Handy–Bessis bounds for a planar rotor in the potential −2 sin 2φ − 15 cos 3φ − 4 sin 3φ

A planar rotor has H = n² + V in units of its rotational constant, with V = −2 sin 2φ − 15 cos 3φ − 4 sin 3φ and n = −i d/dφ on functions of period 2π. V has a local minimum of −17.1 at φ ≈ −2.03; a local minimum of −15.9 at φ ≈ 0.115; a local minimum of −13.7 at φ ≈ 2.17; a local maximum of 14.0 at φ ≈ 1.15; a local maximum of 15.2 at φ ≈ −3.08; a local maximum of 17.4 at φ ≈ −0.951. Bound the lowest level, E₀.

Bounds, including derived ones, are rounded outwards (lower ones down, upper ones up). Widths come from the printed numbers.

The lowest state has no node, so cₜ = ∫ψ cos tφ dφ and sₜ = ∫ψ sin tφ dφ are the moments of a positive measure. For a test function h, (H − E)h = R with
  R = −h″ + (−2 sin 2φ − 15 cos 3φ − 4 sin 3φ − E)h.
At E = E₀, ∫Rψ dφ = 0. Taking h = cos tφ and sin tφ gives
  −7.5cₜ₊₃ + [t² − E]cₜ − 7.5cₜ₋₃ − 2sₜ₊₃ − sₜ₊₂ + sₜ₋₂ + 2sₜ₋₃ = 0
  2cₜ₊₃ + cₜ₊₂ − cₜ₋₂ − 2cₜ₋₃ − 7.5sₜ₊₃ + [t² − E]sₜ − 7.5sₜ₋₃ = 0
With c₀ = 1, in terms of E, c₁, s₁, c₂, s₂ and c₃,
  s₃ = −0.25E − 0.5s₂ − 3.75c₃
  s₄ = (2E − 22c₁ − 8Ec₁ + 22s₁ − 30Es₁ − 120c₂ + 213s₂ + 60c₃)/241
  c₄ = (15E + 76c₁ − 60Ec₁ − 76s₁ + 16Es₁ − 418c₂ − 210s₂ + 209c₃)/482
  s₅ = (−7230 + 209E − 27604c₁ − 836Ec₁ + 49053s₁ + 480Es₁ + 2402c₂ − 1928Ec₂ + 24066s₂ − 7230Es₂ + 2655c₃)/58081
  c₅ = (1928 − 120E − 50013c₁ + 480Ec₁ − 29276s₁ + 836Es₁ + 34192c₂ − 7230Ec₂ − 13262s₂ + 1928Es₂ − 2636c₃)/58081

Their Toeplitz matrix must be positive. Where that fails, some h has R > 0, which the integral above forbids at E₀. The table has the best bounds found as more moments are used, each with an exactly checked h. Diagonalization guides the search for E. The interval's width is relative to the first excitation energy, E₁ − E₀ ≈ 0.999.

moments up to | matrix size | E₀ | width | seconds
harmonic 4 | 5 | [−16.63, 14.98] | 32 | 0.03
harmonic 6 | 7 | [−12.22, 0.11] | 12 | 0.03
harmonic 8 | 9 | [−11.05, 0.05] | 11 | 0.04
harmonic 10 | 11 | [−9.62, −7.33] | 2.3 | 0.07
harmonic 12 | 13 | [−9.21, −9.03] | 0.18 | 0.1
harmonic 14 | 15 | [−9.148, −9.122] | 0.026 | 0.1
harmonic 16 | 17 | [−9.1368, −9.1333] | 0.0035 | 0.2
harmonic 20 | 21 | [−9.135066, −9.135032] | 3.4×10⁻⁵ | 0.3
harmonic 24 | 25 | [−9.13504915, −9.13504895] | 2.0×10⁻⁷ | 0.6

Let E* be the lowest level for V = −2 sin 2φ − 7.5 cos 3φ − 4 sin 3φ. With test functions h,
  R = −h″ + (−2 sin 2φ − 7.5 cos 3φ − 4 sin 3φ − E)h
  −3.75cₜ₊₃ + [t² − E]cₜ − 3.75cₜ₋₃ − 2sₜ₊₃ − sₜ₊₂ + sₜ₋₂ + 2sₜ₋₃ = 0
  2cₜ₊₃ + cₜ₊₂ − cₜ₋₂ − 2cₜ₋₃ − 3.75sₜ₊₃ + [t² − E]sₜ − 3.75sₜ₋₃ = 0
  s₃ = −0.25E − 0.5s₂ − 1.875c₃
  s₄ = (8E − 28c₁ − 32Ec₁ + 28s₁ − 60Es₁ − 240c₂ + 177s₂ + 120c₃)/289
  c₄ = (30E + 184c₁ − 120Ec₁ − 184s₁ + 64Es₁ − 322c₂ − 420s₂ + 161c₃)/578
Moments up to harmonic 24 put E* in [−4.094176999, −4.094176987], and E* − E₀ in [5.040871951, 5.040872163].